Lowest level of a polyomino of 15 squares with free, attractive and hard walls

· A B C · ·
· D E F G H
· I J K L M
N O · · · ·

In the union of these 15 unit squares, a particle has the energy ∫|∇ψ|² + ∮αψ², so that ∂ψ/∂n + αψ = 0 on the boundary. Here α = ∞ (hard, ψ = 0) along the left of ADI; α = −1.5 along the top of N and the top of ABC; and α = 0 (free, or Neumann) on every other wall. Bound the lowest eigenvalue λ, in the continuum, and decide its sign. Where is the coarse lower bound's slack?

Bounds are rounded outwards (lower ones down, upper ones up). Gaps come from the printed numbers.

Along a straight run of squares, the energy per unit probability is at least the lowest level of an interval with the same length and end coefficients.

direction | runs | length | α at the ends | level ≥
along x | ABC | 3 | 0, ∞ | 0.2741
along x | DEFGH, IJKLM | 5 | 0, ∞ | 0.0986
along x | NO | 2 | 0, 0 | 0
along y | ADIO | 4 | −1.5, 0 | −2.2501
along y | BEJ, CFK | 3 | −1.5, 0 | −2.2512
along y | GL, HM | 2 | 0, 0 | 0
along y | N | 1 | −1.5, 0 | −2.6303

No square's two runs are cheaper than N's, so slicing gives λ ≥ −2.6303.

From above, try a piecewise bilinear ψ with these corner values:

 ·  0 10 17 20  ·  ·
 ·  0  2  4  3  0  0
 ·  0  0  1  1  0  0
 0  0  0  0  0  0  0
 0  0  0  ·  ·  ·  ·

Summed over A to O, ∫|∇ψ|² = (376 + 808 + 1372 + 16 + 52 + 40 + 34 + 0 + 0 + 4 + 6 + 4 + 0 + 0 + 0)/6 = 452 and ∫ψ² = (496 + 2848 + 5038 + 16 + 136 + 202 + 52 + 0 + 0 + 4 + 12 + 4 + 0 + 0 + 0)/36 = 734/3. The integral of ψ² is 1688/3 where α = −1.5. So λ ≤ −588/367 ≤ −1.602.

Hersch's method gives each shared edge its own number p, and adds p∫ψ² over that edge to the energy on one side and −p∫ψ² on the other, which changes nothing in total. Each square then separates into intervals with these Robin coefficients at their ends (α at walls), and λ is at least the lowest square's level. The table gives each interval's two coefficients and its ground state, with rounded constants and coordinates measured within the square, and adds up the exact levels, each rounded down.

square | x ends: ground state | y ends: ground state | level ≥
A | (∞, −0.897): sin(0.550x) | (1.5, −1.5): exp(1.5y) | 0.3027 − 2.2500 = −1.9473
B | (0.897, −0.279): sin(0.551x + 0.55) | (1.488, −1.5): cosh(1.50y + 2.7) | 0.3038 − 2.2519 = −1.9481
C | (0.279, 0): cos(0.505(1−x)) | (1.826, −1.5): sinh(1.48y + 1.1) | 0.2548 − 2.2028 = −1.9480
D | (∞, −0.89): sin(0.568x) | (1.38, −1.5): cosh(1.51y + 1.6) | 0.3228 − 2.2695 = −1.9467
E | (0.89, −0.305): sin(0.511x + 0.52) | (1.521, −1.488): sinh(1.49y + 2.2) | 0.2616 − 2.2090 = −1.9474
F | (0.305, 1.674): cos(1.20x − 0.25) | (1.365, −1.826): cosh(1.84y + 0.95) | 1.4366 − 3.3846 = −1.9480
G | (−1.674, 1.35): cosh(1.69(1−x) + 1.1) | (1.322, 0): cos(0.948(1−y)) | −2.8452 + 0.8995 = −1.9457
H | (−1.35, 0): cosh(1.49(1−x)) | (0.313, 0): cos(0.532(1−y)) | −2.2304 + 0.2829 = −1.9475
I | (∞, −0.95): sin(0.385x) | (0.578, −1.38): cosh(1.45y + 0.42) | 0.1485 − 2.0943 = −1.9458
J | (0.95, 0.023): cos(0.861x − 0.83) | (0, −1.521): cosh(1.64y) | 0.7415 − 2.6895 = −1.9480
K | (−0.023, 0.393): cos(0.566x + 0.041) | (0, −1.365): cosh(1.51y) | 0.3205 − 2.2687 = −1.9482
L | (−0.393, 1.078): sin(0.461(1−x) + 0.40) | (0, −1.322): cosh(1.47y) | 0.2121 − 2.1600 = −1.9479
M | (−1.078, 0): cosh(1.26(1−x)) | (0, −0.313): cosh(0.590y) | −1.5996 − 0.3486 = −1.9482
N | (0, 0.896): cos(0.826x) | (0, −1.5): cosh(1.62y) | 0.6823 − 2.6303 = −1.9480
O | (−0.896, 0): cosh(1.11(1−x)) | (0, −0.578): cosh(0.842y) | −1.2386 − 0.7085 = −1.9471

Hence λ ≥ −1.9482, set by K and M. Subdividing tightens this. Each row below uses the optimal p on its grid for the lower bound, and Rayleigh–Ritz with piecewise biquadratic functions for the upper one. The best trial state's kinetic energy is 2.63. Graded parts grow as 1:3:5:… from both ends.

parts per side | numbers p | functions | lower | upper | gap/kinetic energy | time
1 | 20 | 74 | −1.9479 | −1.9220 | 0.98% | 10 ms
2 equal | 100 | 268 | −1.9438 | −1.9366 | 0.27% | 20 ms
4 graded | 440 | 1016 | −1.9405 | −1.9385 | 0.076% | 60 ms
8 graded | 1840 | 3952 | −1.93947 | −1.93899 | 0.018% | 0.2 s
16 graded | 7520 | 15584 | −1.93917 | −1.93904 | 0.0049% | 1.2 s

The attraction pulls λ below zero, which the bilinear trial state is the first to prove.

With undivided squares, the best p makes all 15 levels equal, and their Lagrange multipliers act as probabilities. On the best trial state the 15 inequalities have a total slack of −1.93904 − (−1.9479) ≈ 0.0089. The shares, uncertified, are:

square | multiplier | trial probability | slack
C | 57.4% | 57.0% | 33.2%
B | 32.4% | 32.7% | 0.7%
A | 5.7% | 5.8% | <0.1%
F | 2.1% | 2.1% | 27.4%
E | 1.6% | 1.6% | 1.2%
G | 0.2% | 0.3% | 36.0%
the other nine together | 0.6% | 0.5% | 1.5%